Counting the levels of a sum of inverse powers

In the continuum in three dimensions, H = −∇² + V(r) (ħ = 1, mass ½), with V(r) = −2/r − 1/r^(3/2). For E = −0.02, −0.04 and −0.09, limit the number N(ℓ) of levels below E with angular momentum ℓ, and the total Σ(2ℓ + 1)N(ℓ).

Limits and their constants are rounded outwards to the digits shown (lower ones down, upper ones up), before being turned into whole counts. The tables' limits and the percentages come from the printed numbers.

In t = ln r, N(ℓ) counts the levels of −d²/dt² − q below −λ², where λ = ℓ + ½ and q = r²(E − V). At E = −0.02, q = √r + 2r − 0.02r², which peaks at r ≈ 52 and vanishes at 105. As q ≤ 57.14 ≤ 8.5², only ℓ ≤ 7 can count (Hardy). Each nodal interval needs its own share of ∫q₊^p dt, where q₊ = max(q, 0) (Bargmann for p = 1, otherwise Glaser–Martin–Grosse–Thirring):
∫q₊ dt ≈ 120.244, times 1/2, gives N ≤ 60.13/λ
∫q₊² dt ≈ 4501.6, times 3/16, gives N ≤ 844.1/λ³
∫q₊⁴ dt ≈ 1.0021×10⁷, times 945/8192, gives N ≤ 1156000/λ⁷
∫√q₊ dt ≈ 26.512, times 2/π, gives N ≤ 16.88, as V is monotonic (Calogero–Cohn)
Solvable wells in t, with y ∝ r^b, give both limits. Morse's c + A(2y − y²) has ⌈(√A − √(λ² − c))/|b| − ½⌉ levels. A negative count means none. Interval arithmetic proves:
(a) Aimed at ℓ = 0, y = r/52 allows q ≥ 57(2y − y²), so N ≥ ⌈7.049 − λ⌉.
(b) Aimed at ℓ = 5, y = r/52 allows q ≤ 3.21 + 54(2y − y²), so N ≤ ⌈6.849 − √(λ² − 3.21)⌉ for λ² > 3.21.
(c) Aimed at ℓ = 0, y = (r/48)^(3/4) allows q ≤ 0.01 + 58(2y − y²), so N ≤ ⌈9.655 − 4√(λ² − 0.01)/3⌉.
The table has the three integral limits that depend on λ, which are to be rounded down, and the lettered ones, which are to be rounded up. Then come the range that all the limits prove, Calogero and Cohn's included, and the true N from a validated node count.
ℓ | p=1 | p=2 | p=4 | (a) | (b) | (c) | proved | N
0 | 120.3 | 6760 | 148000000 | 6.54 | none | 9.01 | 7–10 | 8
1 | 40.1 | 251 | 67700 | 5.54 | none | 7.66 | 6–8 | 6
2 | 24.1 | 54.1 | 1900 | 4.54 | 5.11 | 6.33 | 5–6 | 5
3 | 17.2 | 19.7 | 180 | 3.54 | 3.85 | 4.991 | 4 | 4
4 | 13.4 | 9.27 | 30.94 | 2.54 | 2.73 | 3.66 | 3 | 3
5 | 10.94 | 5.08 | 7.60 | 1.54 | 1.65 | 2.33 | 2 | 2
6 | 9.26 | 3.08 | 2.36 | 0.54 | 0.61 | 0.99 | 1 | 1
7 | 8.02 | 2.01 | 0.87 | −0.46 | −0.43 | −0.34 | 0 | 0
The total, 141, is bracketed by 7 + 18 + 25 + 28 + 27 + 22 + 13 = 140 and 10 + 24 + 30 + 28 + 27 + 22 + 13 = 154. For ℓ ≤ 7, Bargmann alone allows 943, and all the integrals 418. Numerically, as λ rises from ½, N drops at λ ≈ 0.58, 1.40, 2.30, 3.23, 4.17, 5.13, 6.10 and 7.07. These have Σλ ≈ 29.98 and Σλ³ ≈ 836.7, which are 50% and 99% of their Lieb–Thirring limits, 60.13 and 844.1.

At E = −0.04, q = √r + 2r − 0.04r², which peaks at r ≈ 26 and vanishes at 53.4. As q ≤ 30.07 ≤ 5.5², only ℓ ≤ 4 can count. The integrals are about 64.384, 1261.6, 775990 and 19.761, so N ≤ 32.20/λ, 236.6/λ³, 89520/λ⁷ and 12.59.
(a) Aimed at ℓ = 0, y = r/26 allows q ≥ 30(2y − y²), so N ≥ ⌈4.977 − λ⌉.
(b) Aimed at ℓ = 3, y = r/26 allows q ≤ 3.16 + 27(2y − y²), so N ≤ ⌈4.697 − √(λ² − 3.16)⌉ for λ² > 3.16.
(c) Aimed at ℓ = 0, y = (r/26)^(3/4) allows q ≤ 0.07 + 30(2y − y²), so N ≤ ⌈6.803 − 4√(λ² − 0.07)/3⌉.
ℓ | p=1 | p=2 | p=4 | (a) | (b) | (c) | proved | N
0 | 64.4 | 1900 | 11500000 | 4.47 | none | 6.24 | 5–7 | 5
1 | 21.5 | 70.2 | 5240 | 3.47 | none | 4.84 | 4–5 | 4
2 | 12.9 | 15.2 | 147 | 2.47 | 2.94 | 3.49 | 3 | 3
3 | 9.20 | 5.52 | 13.92 | 1.47 | 1.69 | 2.15 | 2 | 2
4 | 7.16 | 2.60 | 2.40 | 0.47 | 0.57 | 0.82 | 1 | 1
The total, 55, is bracketed by 5 + 12 + 15 + 14 + 9 = 55 and 7 + 15 + 15 + 14 + 9 = 60.

At E = −0.09, q = √r + 2r − 0.09r², which peaks at r ≈ 12 and vanishes at 24.5. As q ≤ 14.51 ≤ 4.5², only ℓ ≤ 3 can count. The integrals are about 31.888, 299.34, 42740 and 14.241, so N ≤ 15.95/λ, 56.13/λ³, 4931/λ⁷ and 9.07.
(a) Aimed at ℓ = 0, y = r/12 allows q ≥ 14(2y − y²), so N ≥ ⌈3.241 − λ⌉.
(b) Aimed at ℓ = 2, y = r/13 allows q ≤ 1.29 + 14(2y − y²), so N ≤ ⌈3.242 − √(λ² − 1.29)⌉ for λ² > 1.29.
(c) Aimed at ℓ = 0, y = (r/11)^(3/4) allows q ≤ 0.01 + 15(2y − y²), so N ≤ ⌈4.664 − 4√(λ² − 0.01)/3⌉.
ℓ | p=1 | p=2 | p=4 | (a) | (b) | (c) | proved | N
0 | 31.9 | 450 | 632000 | 2.74 | none | 4.02 | 3–5 | 4
1 | 10.7 | 16.7 | 289 | 1.74 | 2.27 | 2.67 | 2–3 | 2
2 | 6.38 | 3.60 | 8.08 | 0.74 | 1.02 | 1.34 | 1–2 | 1
3 | 4.56 | 1.31 | 0.77 | −0.26 | −0.06 | −0.0007 | 0 | 0
The total, 15, is bracketed by 3 + 6 + 5 = 14 and 5 + 9 + 10 = 24.